Density-matrix bounds for cyanogen chloride (ClCN) as Cl–C–N bends, (8e, 8o)

The model geometry is linear, with these bond lengths in Å: C–Cl 1.63; C–N 1.16. From there the angle Cl–C–N is set to θ = 90°, 105°, 120°, 135°, 150°, 165° and 180°. At each point H is the Coulomb Hamiltonian of 8 electrons in the 8 natural orbitals of a ¹A′ CASSCF/cc-pVDZ solution, with 11 inner orbitals (9 a′, 2 a″) kept full. This finite model is defined by its integrals in double precision, and its lower bounds say nothing about the continuum.

Orbitals at 165° (Cs labels; main atomic weights):
1 (a′): σ(C–N); N 2p 57%, C 2s 27%
2 (a′): σ(C–Cl); Cl 3p 53%, C 2p 30%
3 (a″): π(C–N); N 2p 53%, C 2p 46%
4 (a′): in-plane π(C–N); N 2p 52%, C 2p 45%
5 (a′): in-plane π*(C–N); C 2p 46%, N 2p 46%
6 (a″): π*(C–N); C 2p 50%, N 2p 46%
7 (a′): σ*(C–Cl, C–N); C 2s 47%, Cl 3p 25%
8 (a′): σ*(C–Cl, C–N); C 2p 43%, Cl 3p 15%, N 2s 15%

E(θ) is H's lowest singlet eigenvalue, in millihartree (mEh) from −551.782 hartree. The correlation energy will mean its depth below the restricted Hartree–Fock solution of H that is reached from Φ, the closed-shell determinant of these orbitals with most weight in that state. How do the lower bounds hold up along this path, and do MP2 or coupled cluster fall below them?

Energy bounds are rounded outwards (lower ones down, upper ones up), and MP2, CCSD and CCSD(T) energies towards E. The bounds' gaps, and the percentages that follow, come from the printed numbers.

⟨H⟩ is linear in the one- and two-electron density matrices (the moments), so its minimum under conditions that every state obeys is a lower bound, here certified in interval arithmetic. The minimizing moments are called the optimum. With annihilators a, occupations n = a†a and their total N, ⟨B†B⟩ ≥ 0 for any linear combination B of monomials aa (D), a†a† (Q) or a†a (G). For aaa (T1) or a†aa (T2), the three-electron terms cancel in ⟨B†B + BB†⟩ ≥ 0. The moments are spin-invariant, and obey the sum rules ⟨X(N − 8)⟩ = ⟨XS_z⟩ = 0 for X = 1 or a†a.

Full CI gives the trial state Ψ (¹A′), which is numerically exact, so the gaps below are the lower bounds' own slack.
θ | natural occupations | weight of Φ | correlation energy | E ≤
90° | 1.99 1.97 1.94 1.92 0.08 0.06 0.02 0.02 | 0.91 | 138 | −10.591
105° | 1.99 1.97 1.93 1.89 0.11 0.07 0.02 0.02 | 0.90 | 154 | −60.450
120° | 1.98 1.98 1.93 1.90 0.11 0.07 0.02 0.02 | 0.90 | 156 | −97.845
135° | 1.98 1.98 1.94 1.91 0.09 0.06 0.02 0.02 | 0.91 | 153 | −123.043
150° | 1.98 1.98 1.94 1.93 0.08 0.06 0.02 0.02 | 0.91 | 150 | −138.987
165° | 1.98 1.98 1.94 1.94 0.07 0.06 0.03 0.01 | 0.92 | 148 | −147.803
180° | 1.98 1.98 1.94 1.94 0.06 0.06 0.03 0.01 | 0.92 | 147 | −150.629

Lower bounds, with each gap as a share of the correlation energy:
θ | DQ | DQG | DQG+T1 | DQG+T1+T2
90° | −828 (592%) | −31.4 (15%) | −18.23 (5.5%) | −11.589 (0.72%)
105° | −866 (523%) | −79.81 (13%) | −67.65 (4.7%) | −61.552 (0.72%)
120° | −882 (503%) | −115.67 (11%) | −104.57 (4.3%) | −98.937 (0.70%)
135° | −895 (505%) | −139.31 (11%) | −129.31 (4.1%) | −124.092 (0.69%)
150° | −907 (512%) | −153.87 (9.9%) | −144.83 (3.9%) | −139.980 (0.66%)
165° | −915 (518%) | −161.71 (9.4%) | −153.33 (3.7%) | −148.750 (0.64%)
180° | −918 (522%) | −164.16 (9.2%) | −156.04 (3.7%) | −151.560 (0.63%)
mean seconds | 0.2 | 0.4 | 0.9 | 6.2

Next is the DQG optimum, uncertified. An eigenvalue is the least value of a condition's mean square over B with coefficients of norm 1 (– if above −10⁻⁵).
θ | DQG gap | largest difference from Ψ's occupations | T1 eigenvalue | T2 eigenvalue | gap closed by T1
90° | 20.809 | 0.016 | −0.012 | −0.016 | 63%
105° | 19.36 | 0.020 | −0.012 | −0.016 | 63%
120° | 17.825 | 0.019 | −0.0099 | −0.014 | 62%
135° | 16.267 | 0.017 | −0.0088 | −0.012 | 61%
150° | 14.883 | 0.013 | −0.0081 | −0.010 | 61%
165° | 13.907 | 0.0099 | −0.0074 | −0.0098 | 60%
180° | 13.531 | 0.0083 | −0.0069 | −0.0095 | 60%

At 90°, where the DQG gap is largest in mEh, Ψ has the leading weights |22220000⟩ 0.912, |22202000⟩ 0.020, |22111100⟩ 0.020 (digits are occupations of that point's natural orbitals, in order). The DQG optimum violates T2, for example on orbitals 3 [π(C–N)], 4 [mixed] and 6 [π*(C–N)]. Take B₁ = a†₆↓a₆↑a₃↑ and B₂ = a†₄↓a₄↑a₃↑ (braces are anticommutators).
rounded mean of | Ψ | DQG
{B₁†, B₁} = n₃↑n₆↑(1−n₆↓) + (1−n₃↑)(1−n₆↑)n₆↓ = n₆↓ + n₃↑n₆↑ − n₃↑n₆↓ − n₆↑n₆↓ | 0.0047 | 0.0038
{B₂†, B₂} = n₃↑n₄↑(1−n₄↓) + (1−n₃↑)(1−n₄↑)n₄↓ | 0.0075 | 0.0033
{B₁†, B₂} = [n₃↑ + (1−n₃↑)]a†₄↓a†₆↑a₆↓a₄↑ = a†₄↓a†₆↑a₆↓a₄↑ | 0.0032 | 0.0057
In the last column the cross term's size exceeds the Cauchy–Schwarz limit √(0.0038×0.0033) = 0.0035. For B = B₁ − B₂, ⟨B†B + BB†⟩ = 0.0038 + 0.0033 − 2×0.0057 = −0.0043, against 0.0058 in Ψ. Alone, this 2×2 block gains next to nothing.

That optimum also violates T1, for example on orbitals 3 [π(C–N)], 4 [mixed] and 6 [π*(C–N)]. Take B₁ = a₆↓a₄↑a₃↑ and B₂ = a₆↑a₄↓a₃↑.
rounded mean of | Ψ | DQG
{B₁†, B₁} = n₃↑n₄↑n₆↓ + (1−n₃↑)(1−n₄↑)(1−n₆↓) = 1 − n₃↑ − n₄↑ − n₆↓ + n₃↑n₄↑ + n₃↑n₆↓ + n₄↑n₆↓ | 0.0078 | 0.0038
{B₂†, B₂} = n₃↑n₄↓n₆↑ + (1−n₃↑)(1−n₄↓)(1−n₆↑) | 0.0046 | 0.0033
{B₁†, B₂} = [n₃↑ + (1−n₃↑)]a†₄↑a†₆↓a₆↑a₄↓ = a†₄↑a†₆↓a₆↑a₄↓ | 0.0032 | 0.0057
In the last column the cross term's size exceeds the Cauchy–Schwarz limit √(0.0038×0.0033) = 0.0035. For B = B₁ − B₂, ⟨B†B + BB†⟩ = 0.0038 + 0.0033 − 2×0.0057 = −0.0043, against 0.0060 in Ψ. Alone, this 2×2 block gains next to nothing.

At 165°, Ψ has the leading weights |22220000⟩ 0.919, |22111100⟩ 0.018, |22202000⟩ 0.016. The DQG optimum violates T1, for example on orbitals 2 [σ(C–Cl)], 5 [in-plane π*(C–N)] and 7, 8 [σ*(C–Cl, C–N)]. Take B₁ = a₇↑a₅↑a₂↑ and B₂ = a₈↑a₅↑a₂↑.
rounded mean of | Ψ | DQG
{B₁†, B₁} = n₂↑n₅↑n₇↑ + (1−n₂↑)(1−n₅↑)(1−n₇↑) = 1 − n₂↑ − n₅↑ − n₇↑ + n₂↑n₅↑ + n₂↑n₇↑ + n₅↑n₇↑ | 0.0050 | 0.0034
{B₂†, B₂} = n₂↑n₅↑n₈↑ + (1−n₂↑)(1−n₅↑)(1−n₈↑) | 0.0058 | 0.0024
{B₁†, B₂} = [n₂↑n₅↑ − (1−n₂↑)(1−n₅↑)]a†₇↑a₈↑ = −(1 − n₂↑ − n₅↑)a†₇↑a₈↑ | 0.0043 | 0.0040
In the last column the cross term's size exceeds the Cauchy–Schwarz limit √(0.0034×0.0024) = 0.0029. For B = B₁ − B₂, ⟨B†B + BB†⟩ = 0.0034 + 0.0024 − 2×0.0040 = −0.0022, against 0.0022 in Ψ. Alone, this 2×2 block gives E ≥ −161.67, closing 0.3% of the gap.

That optimum also violates T2, for example on orbitals 2 [σ(C–Cl)], 4 [in-plane π(C–N)], 5 [in-plane π*(C–N)] and 8 [σ*(C–Cl, C–N)]. Take B₁ = a†₂↓a₈↑a₄↑ and B₂ = a†₂↓a₅↑a₂↑.
rounded mean of | Ψ | DQG
{B₁†, B₁} = (1−n₂↓)n₄↑n₈↑ + n₂↓(1−n₄↑)(1−n₈↑) = n₂↓ − n₂↓n₄↑ − n₂↓n₈↑ + n₄↑n₈↑ | 0.0336 | 0.0362
{B₂†, B₂} = n₂↑(1−n₂↓)n₅↑ + (1−n₂↑)n₂↓(1−n₅↑) | 0.0024 | 0.0010
{B₁†, B₂} = [(1−n₂↓) + n₂↓]a†₄↑a†₈↑a₅↑a₂↑ = a†₄↑a†₈↑a₅↑a₂↑ | 0.0067 | 0.0090
In the last column the cross term's size exceeds the Cauchy–Schwarz limit √(0.0362×0.0010) = 0.0060. For B = B₁ − 3B₂, ⟨B†B + BB†⟩ = 0.0362 + 9×0.0010 − 6×0.0090 = −0.0088, against 0.0150 in Ψ. Alone, this 2×2 block gives E ≥ −161.67, closing 0.3% of the gap.

At 180°, Ψ has the leading weights |22220000⟩ 0.920, |22111100⟩ 0.018, |22022000⟩ 0.015. The DQG optimum violates T1, for example on orbitals 2 [σ(C–Cl)], 5 [π*(C–N)] and 7, 8 [σ*(C–Cl, C–N)]. Take B₁ = a₈↑a₅↑a₂↓ and B₂ = a₇↑a₅↑a₂↓.
rounded mean of | Ψ | DQG
{B₁†, B₁} = n₂↓n₅↑n₈↑ + (1−n₂↓)(1−n₅↑)(1−n₈↑) = 1 − n₂↓ − n₅↑ − n₈↑ + n₂↓n₅↑ + n₂↓n₈↑ + n₅↑n₈↑ | 0.0074 | 0.0029
{B₂†, B₂} = n₂↓n₅↑n₇↑ + (1−n₂↓)(1−n₅↑)(1−n₇↑) | 0.0045 | 0.0018
{B₁†, B₂} = [n₂↓n₅↑ − (1−n₂↓)(1−n₅↑)]a†₈↑a₇↑ = −(1 − n₂↓ − n₅↑)a†₈↑a₇↑ | −0.0045 | −0.0041
In the last column the cross term's size exceeds the Cauchy–Schwarz limit √(0.0029×0.0018) = 0.0023. For B = B₁ + B₂, ⟨B†B + BB†⟩ = 0.0029 + 0.0018 − 2×0.0041 = −0.0035, against 0.0029 in Ψ. Alone, this 2×2 block, the better of two tried, gives E ≥ −164.12, closing 0.3% of the gap.

MP2, CCSD (iterated from the CISD amplitudes) and CCSD(T) are floating-point values for the same H, on the restricted Hartree–Fock solution that Φ relaxes to.
θ | HOMO–LUMO gap (hartree) | MP2 | CCSD | CCSD(T)
90° | 0.66 | 9.1 | −7.0 | −9.48
105° | 0.62 | −43.6 | −56.9 | −58.94
120° | 0.63 | −85.9 | −95.1 | −96.09
135° | 0.67 | −113.8 | −120.8 | −121.29
150° | 0.72 | −131.0 | −137.00 | −137.32
165° | 0.78 | −140.3 | −145.91 | −146.21
180° | 0.84 | −143.3 | −148.78 | −149.07
All the values shown lie above the upper bounds, and so above E.

One point's lower bound and another's upper bound enclose E(90°) − E(180°), which the trial energies put at 140.038.
conditions | at least | at most | width over that
DQG | −31.4 − (−150.629) = 119.229 | −10.591 − (−164.16) = 153.569 | 25%
DQG+T1 | −18.23 − (−150.629) = 132.399 | −10.591 − (−156.04) = 145.449 | 9.3%
DQG+T1+T2 | −11.589 − (−150.629) = 139.04 | −10.591 − (−151.560) = 140.969 | 1.4%
DQG+T1+T2 proves that 180° is the lowest of these points in this orbital space, whereas DQG+T1 cannot rule out 165°.